Ground-state bootstrap of a star of double wells

On the whole of ℝ⁴, with ħ = 1, H = 0.5p_x² + 0.5p_y² + 0.25p_z² + 0.5p_w² + V and
  V = −0.5(x² + y² + z² + w²) + (x⁴ + y⁴ + z⁴ + w⁴) + 0.5[(x − w)² + (x − y)² + (x − z)²].
Bound the ground energy E₀ on both sides.

Bounds, including derived ones, are rounded outwards (lower ones down, upper ones up). Widths and growth factors come from the printed numbers, and keep two significant digits.

Expanded, V = x⁴ + y⁴ + z⁴ + w⁴ + x² − xy − xz − xw. The ground state is invariant under (x, y, z, w) → (−x, −y, −z, −w) and (y, w) → (w, y). The partial derivatives of V are
  V_x = 4x³ + 2x − y − z − w
  V_y = 4y³ − x
  V_z = 4z³ − x
  V_w = 4w³ − x
Stationarity, ⟨[H, O]⟩ = 0, gives
  O = xp_x: ⟨p_x²⟩ = 4⟨x⁴⟩ + 2⟨x²⟩ − ⟨xy⟩ − ⟨xz⟩ − ⟨xw⟩
  O = yp_y: ⟨p_y²⟩ = 4⟨y⁴⟩ − ⟨xy⟩
  O = zp_z: ⟨p_z²⟩ = 8⟨z⁴⟩ − 2⟨xz⟩
  O = xp_y − yp_x: −4⟨x³y⟩ + 4⟨xy³⟩ − ⟨x²⟩ − 2⟨xy⟩ + ⟨y²⟩ + ⟨yz⟩ + ⟨yw⟩ = 0
  O = 0.5xp_z − zp_x: −4⟨x³z⟩ + 2⟨xz³⟩ − 0.5⟨x²⟩ − 2⟨xz⟩ + ⟨yz⟩ + ⟨z²⟩ + ⟨zw⟩ = 0
  O = xp_w − wp_x: −4⟨x³w⟩ + 4⟨xw³⟩ − ⟨x²⟩ − 2⟨xw⟩ + ⟨yw⟩ + ⟨zw⟩ + ⟨w²⟩ = 0
So E₀ = ⟨ε⟩, with ε = 3x⁴ + 3y⁴ + 3z⁴ + 3w⁴ + 2x² − 2xy − 2xz − 2xw.

Every state has ⟨O†O⟩ ≥ 0, and the ground state also has ⟨O†[H, O]⟩ ≥ 0, as O cannot lower its energy. For O = ∂_x + W, with a polynomial W, these are ⟨P⟩ ≥ 0 and ⟨N⟩ ≥ 0, where
  P = xV_x + W² − W_x, N = ½V_xx − 2WV_x + 0.5W_x² + 0.5W_y² + 0.25W_z² + 0.5W_w², and likewise in the other variables, with their own ⟨p²⟩ from above as the first term of P.

From below:
  O = ∂_x + 1.8x − 0.3y − 0.4z − 0.3w: P₁ = 4x⁴ + 5.24x² − 2.08xy − 2.44xz − 2.08xw + 0.09y² + 0.24yz + 0.18yw + 0.16z² + 0.24zw + 0.09w² − 1.8
  O = ∂_y − 0.3x + 1.3y − 0.1z: P₂ = 4y⁴ + 0.09x² − 1.78xy + 0.06xz + 1.69y² − 0.26yz + 0.01z² − 1.3
  O = ∂_z − 0.4x − 0.1y + 1.6z − 0.1w: P₃ = 8z⁴ + 0.16x² + 0.08xy − 3.28xz + 0.08xw + 0.01y² − 0.32yz + 0.02yw + 2.56z² − 0.32zw + 0.01w² − 1.6
  O = ∂_w − 0.3x − 0.1z + 1.3w: P₄ = 4w⁴ + 0.09x² + 0.06xz − 1.78xw + 0.01z² − 0.26zw + 1.69w² − 1.3
  ε − 0.5P₁ − 0.5P₂ − 0.25P₃ − 0.5P₄ = x⁴ + y⁴ + z⁴ + w⁴ − 0.75x² − 0.09xy − 0.02xz − 0.09xw − 0.8925y² + 0.09yz − 0.095yw − 0.73z² + 0.09zw − 0.8925w² + 2.6
This is 1.7 plus a sum of squares, whose exact Gram matrix has size 11.
Hence E₀ ≥ 1.7.

From above:
  O = ∂_x + 2.8x − 0.1z: N₅ = −22.4x⁴ + 0.8x³z − 5.2x² + 5.6xy + 6xz + 5.6xw − 0.2yz − 0.2z² − 0.2zw + 4.9225
  O = ∂_y + 2.7y: N₆ = −21.6y⁴ + 5.4xy + 6y² + 3.645
  O = ∂_z − 0.1x + 3.5z: N₇ = 0.8xz³ − 28z⁴ − 0.2x² + 7xz + 6z² + 3.0675
  O = ∂_w + 2.7w: N₈ = −21.6w⁴ + 5.4xw + 6w² + 3.645
  −ε − 0.19N₅ − 0.18N₆ − 0.13N₇ − 0.18N₈ = 1.256x⁴ − 0.152x³z − 0.104xz³ + 0.888y⁴ + 0.64z⁴ + 0.888w⁴ − 0.986x² − 0.036xy − 0.05xz − 0.036xw − 1.08y² + 0.038yz − 0.742z² + 0.038zw − 1.08w² − 2.64625
This is −3.86 plus a sum of squares, whose exact Gram matrix has size 10.
Hence E₀ ≤ 3.86.

Give weight 1 to x, y, z and w and weight 2 to each momentum. Both conditions, for all O up to a total weight, and stationarity, for products of two such O, form a semidefinite program in the moments. Its least and greatest ⟨H⟩ bound E₀, and its duals are checked exactly. The width between the bounds is relative to the zero-point energy, E₀ − min V ≈ 2.88.

constraints | free moments | lower | upper | width | seconds
⟨V⟩ with position moments only | 29 | −0.2501 | none | — | 0.03
weight 2, without ⟨O†[H, O]⟩ ≥ 0 | 26 | 1.91 | none | — | 0.05
weight 2 (19 operators) | 26 | 1.91 | 3.72 | 0.63 | 0.08
weight 3 (55 operators) | 88 | 2.6216 | 2.711 | 0.031 | 0.9
weight 4 (140 operators) | 228 | 2.628621 | 2.6301 | 5.1×10⁻⁴ | 17

Trial states give E₀ ≤ 2.684 (Hartree product) and E₀ ≤ 2.628657 (15 oscillator states a variable). The bootstrap's upper bound passes the first at weight 4.

With constraints left out at weight 3, each bound's distance from the opposite end of the best interval, [2.628621, 2.628657], grows by the factor in brackets:

restriction | lower | upper
no O above weight 2 mixes three variables | 2.6216 (×1.0) | 2.711 (×1.0)
⟨O†O⟩ only without momenta | 0.93 (×240) | 3.62 (×12)
⟨O†O⟩ only to weight 2 | 1.91 (×100) | 3.72 (×13)
no O of weight 3 acts on x | 2.47 (×22) | 2.93 (×3.7)
no O of weight 3 acts on z | 2.48 (×21) | 2.91 (×3.4)

The same constraints bound other means. The further columns are uncertified.

mean of | certified at weight 3 | a loose optimum at weight 2, without ⟨O†[H, O]⟩ ≥ 0 | Hartree product state
x² | [0.242, 0.256] | 0.35 | 0.23
y² | [0.280, 0.301] | 0.43 | 0.29
z² | [0.224, 0.243] | 0.35 | 0.23
xy | [0.032, 0.047] | 0.10 | 0 within 10⁻⁴
zw | [0.001, 0.021] | 0.049 | 0 within 10⁻⁴
yw | [−0.002, 0.022] | 0.047 | 0 within 10⁻⁴
x⁴ | [0.170, 0.183] | 0.12 | 0.15
p_x² | [1.074, 1.099] | 0.88 | 1.08

The covariance of x and y is in [0.032, 0.047], so they are correlated. O = 0.21x + 0.1y + z + 0.1w − 0.02x³ − 0.01x²y − 0.01x²w has zero mean, ⟨O[H, O]⟩ ≤ 0.2787 and ⟨O²⟩ ≥ 0.2569, so E₁ − E₀ ≤ 1.085 (diagonalization gives 1.012). The variance of y is at least 0.28, so the dipole sum rule makes its polarizability at least 4 × 0.28² ≥ 0.313.